The second electron miniband of an InAs/InP superlattice with six layers in 24 nm

At zero in-plane momentum, an electron's envelope u(z) has H = −(d/dz) p (d/dz) + V, with p = (38.1/m) meV nm² for a relative mass m. These model layers repeat without end:

layer | material | d (nm) | V (meV) | m
1 | InP | 1.5 | 600 | 0.08
2 | InAs | 5 | 0 | 0.023
3 | InP | 2 | 600 | 0.08
4 | InAs | 5 | 0 | 0.023
5 | InP | 3.5 | 600 | 0.08
6 | InAs | 7 | 0 | 0.023

Enclose miniband 2 for all Bloch vectors, in meV.

All bounds are rounded outwards (lower ones down, upper ones up). Widths, gaps and percentages come from the printed bounds.

A free (Neumann) cut lets u jump, so it can only lower the levels. A hard (Dirichlet) one forces u = 0, and can only raise them. Neither leaves any dependence on the Bloch vector. Cutting all six interfaces leaves boxes with levels V + p(jπ/d)², from j = 0 if free and j = 1 if hard. Here p ≈ 476.3, 1657, 476.3, 1657, 476.3, 1657 and pπ²/d² ≈ 2089, 654, 1175, 654, 384, 334. Rounded outwards, the free levels start 0, 0, 0 and the hard ones 334, 654, 654.

Cutting through the middles of layers 1, 3 and 5 leaves three wells.

between layers | lowest free levels ≥ | lowest hard levels ≤
1 and 3 | 114.6, 631.3 | 196.7
3 and 5 | 132.0 | 169.6, 840.2
5 and 1 | 86.3, 425.8 | 120.1, 551.9

Sorted, these put miniband 2 in [114.6, 169.6] and miniband 3 above 132.0, which doesn't separate them.

Each level is certified by a count. A layer's solution with end values u and w gives ⟨H − E⟩ = a(u² + w²) − 2buw, where q = √(|E − V|/p), a = pq cot qd and b = pq/sin qd (hyperbolic if E < V). Adding these forms gives an exact Schur complement, a cyclic matrix in which neighbouring interfaces couple by −b (the last by +b if u is antiperiodic). So the levels below E number Σ ⌊qd/π⌋, over layers with E > V, plus that matrix's negative pivots (Wittrick–Williams).

By Floquet theory the bottom of miniband 2 is the second antiperiodic level. At E = 137.9, with p and q unrounded in the later columns:

layer | E − V | q | qd | a | b
1 | −462.1 | 0.9850 | 1.478 | 520.663 | 225.865
2 | 137.9 | 0.2885 | 1.443 | 61.597 | 481.901
3 | −462.1 | 0.9850 | 1.970 | 487.728 | 133.431
4 | 137.9 | 0.2885 | 1.443 | 61.597 | 481.901
5 | −462.1 | 0.9850 | 3.448 | 470.073 | 29.887
6 | 137.9 | 0.2885 | 2.020 | −230.215 | 530.503

From the interface before layer 1, the diagonal is 290.448, 582.260, 549.325, 549.325, 531.670, 239.858 and the corner entry 530.503. These rounded entries have pivots 290, 407, −21.8, 1366, 362, 3.4, of the same signs as the exact ones, so the count is 0 + 1 = 1 and the bottom is above 137.9.

The top of miniband 2 is the second periodic level. At E = 140.7:

layer | E − V | q | qd | a | b
1 | −459.3 | 0.9820 | 1.473 | 519.57 | 226.30
2 | 140.7 | 0.2914 | 1.457 | 55.08 | 485.91
3 | −459.3 | 0.9820 | 1.964 | 486.48 | 133.86
4 | 140.7 | 0.2914 | 1.457 | 55.08 | 485.91
5 | −459.3 | 0.9820 | 3.437 | 468.67 | 30.11
6 | 140.7 | 0.2914 | 2.040 | −244.80 | 541.29

From the interface before layer 1, the diagonal is 274.77, 574.65, 541.56, 541.56, 523.75, 223.87 and the corner entry −541.29. These rounded entries have pivots 275, 388, −66.5, 811, 233, −4.9, of the same signs as the exact ones, so the count is 0 + 2 = 2 and the top is below 140.7.

Bisecting on the same count gives the levels for each choice of cut:

cut at | bottom ≥ | top ≤ | excess over the last row's width | time
every interface | 0 | 654 | 2.4×10⁴% | –
every barrier | 114.6 | 169.6 | 1907% | 0.3 s
middle of layer 1 only | 121.0 | 142.8 | 696% | 0.1 s on average
middle of layer 2 only | 129.7 | 149.6 | 626% | –
middle of layer 3 only | 135.0 | 165.3 | 1006% | –
middle of layer 4 only | 134.2 | 157.2 | 739% | –
middle of layer 5 only | 136.96 | 141.38 | 61% | –
middle of layer 6 only | 101.9 | 164.5 | 2185% | –
no cut | 137.92 | 140.66 | – | 72 ms

The free cut in layer 1 loses about 17 at the bottom. Adding γu² just after it and subtracting γu² just before it changes nothing in the uncut crystal, but makes the bound 135.39 at γ = 500, 137.92 at γ = 990 and 127.50 at γ = 2000 meV nm. These γ are chosen from the uncut crystal's edge state, as about half, once and twice its p(du/dz)/u ≈ 994 there.

With no cut, the bottom is also at most 137.93 and the top at least 140.65, so the width lies in [2.72, 2.74]. Miniband 1 ends in [96.65, 96.66], so the gap below lies in [41.26, 41.28]. Miniband 3 starts in [168.12, 168.13], so the gap above lies in [27.46, 27.48].